The one-dimensional soft-Coulomb model of [Li–He–H]³⁺

Three electrons on a continuous line repel by w(r) = 1/√(r² + 0.25), in atomic units. Fixed nuclei of charges 3, 2 and 1 at x = −2.5, 0 and 2.5 attract each with v(x) = −3/√((x + 2.5)² + 0.25) − 2/√(x² + 0.25) − 1/√((x − 2.5)² + 0.25). E is the lowest doublet, and E′ the lowest quartet. Nuclear repulsion is not included.

Bounds, including those on v and orbital energies, are rounded outwards (lower ones down, upper ones up). Gaps come from the printed numbers.

Cutting the line at ±9 with Neumann conditions can only lower E, and v ≥ −0.769 outside. With one, two or three electrons out there, their repulsion dropped and the rest bounded as below, the energy is at least −9.346 − 0.769 = −10.115, −5.313 − 2 × 0.769 = −6.851 or −3 × 0.769 = −2.307. So a lower bound for |x| < 9 holds on the whole line, up to −10.115.

At the nuclei, v(−2.5) = −6 − 2/√6.5 − 1/√25.25 = −6.983, v(0) = −3/√6.5 − 4 − 1/√6.5 = −5.569 and v(2.5) = −3/√25.25 − 2/√6.5 − 2 = −3.381. Inside the cuts, orbitals 1 to 5 have energies of at least −5.3124, −4.3344, −3.1706, −2.6827, −2.1723. Dropping w gives E ≥ −2 × 5.3124 − 4.3344 = −14.9592.

A preliminary trial state gives E ≤ −12.63. Bazley's inequality w ≥ P[P(w + c)⁻¹P]⁻¹P − c holds for any projection P and shift c > 0. If P keeps the orbital products with energy under the cutoff −12.63 + 3c, all others stay at or above −12.63, and a finite matrix gives the bound. Projected singly, the pairs in the orbitals (1,1,2), even or odd under exchange, would trade means for harmonic means:
pair | number | ⟨w⟩ | 1/⟨1/(w + 0.1)⟩ − 0.1
(1,1) even | 1 | 1.428 | 1.262
(1,2) odd | 1.5 | 0.515 − 0.040 ≈ 0.475 | 0.431
(1,2) even | 0.5 | 0.515 + 0.040 ≈ 0.555 | 0.457
First order is about −14.9592 + 1.428 + 1.5 × 0.475 + 0.5 × 0.555 ≈ −12.541. The cutoff −12.33 keeps seven doublets and gives −12.748. The best trial state's main configurations in the first eight orbitals have these uncertified weights.
orbitals | energy | in that matrix's lowest state | in the best trial state
(1,1,2) | −2 × 5.3124 − 4.3344 = −14.9592 | 0.9696 | 0.9549
(1,1,3) | −2 × 5.3124 − 3.1706 = −13.7954 | 0.0258 | 0.0283
(1,2,5) | −5.3124 − 4.3344 − 2.1723 = −11.8191 | left out | 0.0034
(1,1,5) | −2 × 5.3124 − 2.1723 = −12.7971 | 0.0020 | 0.0027
(1,1,4) | −2 × 5.3124 − 2.6827 = −13.3075 | 0.0013 | 0.0019
(1,2,4) | −5.3124 − 4.3344 − 2.6827 = −12.3295 | left out | 0.0017
(2,3,3) | −4.3344 − 2 × 3.1706 = −10.6756 | left out | 0.0015
all others | – | 0.0013 | 0.0056

Rayleigh–Ritz with walls at ±9 gives upper bounds, and gaps are relative to w's effect, 2.32.
c | cutoff | Neumann states | lower | upper | gap | time
0.1 | −12.33 | 7 | −12.75 | −12.60 | 6.5% | 30 ms
0.5 | −11.13 | 23 | −12.695 | −12.619 | 3.3% | 30 ms
1 | −9.63 | 60 | −12.665 | −12.631 | 1.5% | 40 ms
2 | −6.63 | 273 | −12.648 | −12.637 | 0.47% | 90 ms
3 | −3.63 | 821 | −12.6436 | −12.6394 | 0.18% | 0.32 s
So −12.6436 ≤ E ≤ −12.6394. Removing electrons in turn (the least spin is lowest, by Lieb–Mattis) leaves [Li–He–H]⁴⁺ in [−9.34520, −9.34517], costing 3.29420 to 3.29843, then [Li–He–H]⁵⁺ in [−5.31232, −5.31231], costing 4.03285 to 4.03289.

The same method encloses the other state.
state | bound without w (inside the cuts) | main orbitals and weight | lower | upper | minus E
lowest quartet | −12.8174 | (1,2,4), 47% | −11.24053 | −11.23983 | [1.39887, 1.40377]

Moving the three nuclei gives:
spacings | nuclear repulsion | that plus E | E′ − E
1.5, 1.5 | 8w(1.5) + 3w(3) = 6.0460 | [−8.5043, −8.5000] | [1.6617, 1.6686]
2, 2 | 8w(2) + 3w(4) = 4.6248 | [−8.7433, −8.7391] | [1.4041, 1.4096]
2.5, 2.5 | 8w(2.5) + 3w(5) = 3.73488 | [−8.9088, −8.9045] | [1.39887, 1.40377]
3, 3 | 8w(3) + 3w(6) = 3.1287 | [−9.042, −9.031] | [1.4508, 1.4639]
4, 4 | 8w(4) + 3w(8) = 2.3588 | [−9.219, −9.207] | [1.53241, 1.54458]
The total falls at each step outwards.